Bounds on the charge gap of an acyclic C₉H₁₁ radical in the extended Hubbard model

The molecule is C₉H₁₁, with the SMILES [CH2]C(=CC=C)C(=C)C=C. Its nine carbons, numbered in that order, have one π orbital each, and the eight bonds are 1–2–3–4–5, 6–7, 8–9, 2–6 and 6–8. The Hamiltonian is H = −t Σ hᵢⱼ + U Σ nᵢ↑nᵢ↓ + V Σ (nᵢ − 1)(nⱼ − 1), where hᵢⱼ = Σσ (c†ᵢσ cⱼσ + h.c.) hops along a bond. Here t = 1, U = 3 and V = 1 on the bonds, so energies are in units of t.

E(N) is the lowest energy of this finite lattice model with N π electrons and any spin. We bound Δ = E(10) + E(8) − 2E(9), the model's ionization energy less its electron affinity.

Bounds are rounded outwards (lower ones down, upper ones up). Differences and percentages come from the printed numbers.

The Hückel levels are ±2.1120, ±1.4964, ±1, ±0.5481 and 0, so nine free electrons leave an open shell, with one in the orbital at 0. Atom by atom, the frontier orbital is (0.58, 0, −0.58, 0, 0.58, 0, 0, 0, 0) at 0. The interaction alone is least for occupations such as 111111110, 111111111 and 211111111, with 8, 9 and 10 electrons. The graph is bipartite, so particle–hole symmetry gives E(10) = E(8) + 3.

energy | N = 8 | N = 9 | N = 10 | second difference
free electrons | −10.3130 | −10.3130 | −10.3130 | 0.0000
least interaction energy | 0 | 0 | 3 | 3
best determinant found (upper bounds) | −6.748 | −5.963 | −3.748 | 1.430
Lanczos vector (upper bounds) | −7.502 | −6.646 | −4.502 | 1.288

The Lanczos vectors have spins 0, 1/2 and 0. To prove Δ > 0, lower bounds on E(8) and E(10) must add up to more than 2×(−6.646) = −13.292. For each N we minimize ⟨H⟩ over moments for which ⟨A†B⟩ is a positive semidefinite matrix and ⟨A†(Σnᵢ − N)⟩ = 0, and verify the dual solution in interval arithmetic. For N = 9 every multiplet has a member with total Sᶻ = ½, so that is fixed too. Rung 0 draws A and B from 1, cᵢσ, nᵢ, nᵢ↑nᵢ↓, cᵢ↑cᵢ↓ and the spins Sᵢ, and each later rung adds a family, all together with adjoints, spin-rotated images and i ↔ j.

rung | added | most moments | seconds | E(8) ≥ | E(9) ≥ | E(10) ≥ | Δ ≥ | Δ ≤
0 | – | 306 | 0.5 | −10.750 | −10.313 | −7.750 | −5.208 | 8.622
1 | nᵢ↓cᵢ↑ on the 9 atoms | 414 | 0.7 | −9.419 | −8.234 | −6.419 | −2.546 | 4.464
2 | c†ᵢσ cⱼσ′ and cᵢσ cⱼσ′ on the 8 bonds | 901 | 2.9 | −8.112 | −6.982 | −5.112 | 0.068 | 1.960
3 | Sᶻᵢcⱼ↑ + S⁻ᵢcⱼ↓ on the 8 bonds | 1201 | 5.2 | −7.925 | −6.858 | −4.925 | 0.442 | 1.712
4 | nᵢcⱼ↑ on the 8 bonds | 1662 | 13 | −7.800 | −6.788 | −4.800 | 0.692 | 1.572
5 | c†ⱼ↓cᵢ↑cᵢ↓ on the 8 bonds | 2275 | 34 | −7.713 | −6.750 | −4.713 | 0.866 | 1.496

Rung 2 is the first to prove Δ > 0. By the last, nine electrons are favoured over both 8 and 10 for every chemical potential between −6.646 + 7.713 = 1.067 and −4.713 + 6.646 = 1.933. The last brackets on the three energies are 0.211, 0.104 and 0.211 wide, which makes that on Δ 0.630 wide, or 49% of the trial states' |Δ|.

Rung 5 gives these bounds when it is told less about the sector.

rung 5 with | E(8) ≥ | E(9) ≥ | E(10) ≥ | Δ ≥ | Δ ≤
no condition on Sᶻ | −7.713 | −6.787 | −4.713 | 0.866 | 1.570
only ⟨Σnᵢ⟩ = N | −7.714 | −6.787 | −4.714 | 0.864 | 1.570

These are some of the last rung's uncertified moments, with the trial states' in brackets.

moment | N = 8 | N = 9 | N = 10
⟨n₁⟩ | 0.802 (0.733) | 1.000 (1.000) | 1.198 (1.267)
⟨n₂⟩ | 0.942 (0.964) | 1.000 (1.000) | 1.058 (1.036)
⟨n₃⟩ | 0.767 (0.667) | 1.000 (1.000) | 1.233 (1.333)
⟨n₄⟩ | 0.956 (0.976) | 1.000 (1.000) | 1.044 (1.024)
⟨n₅⟩ | 0.796 (0.728) | 1.000 (1.000) | 1.204 (1.272)
⟨n₆⟩ | 0.944 (0.990) | 1.000 (1.000) | 1.056 (1.010)
⟨n₇⟩ | 0.892 (0.953) | 1.000 (1.000) | 1.108 (1.047)
Σ⟨nᵢ↑nᵢ↓⟩ | 1.047 (1.145) | 1.312 (1.345) | 2.047 (2.145)

For other values of V rung 5 gives:

V | E(8) | E(9) | E(10) | Δ ≥ | trial Δ | Δ ≤
0 | [−6.618, −6.442] | [−5.665, −5.569] | [−3.618, −3.442] | 0.902 | 1.254 | 1.446
0.375 | [−6.957, −6.781] | [−6.024, −5.931] | [−3.957, −3.781] | 0.948 | 1.300 | 1.486
0.75 | [−7.378, −7.185] | [−6.438, −6.340] | [−4.378, −4.185] | 0.924 | 1.310 | 1.506
1.5 | [−8.550, −8.310] | [−7.498, −7.365] | [−5.550, −5.310] | 0.630 | 1.110 | 1.376
3 | [−14.872, −14.821] | [−12.649, −12.004] | [−11.872, −11.821] | −2.736 | −2.634 | −1.344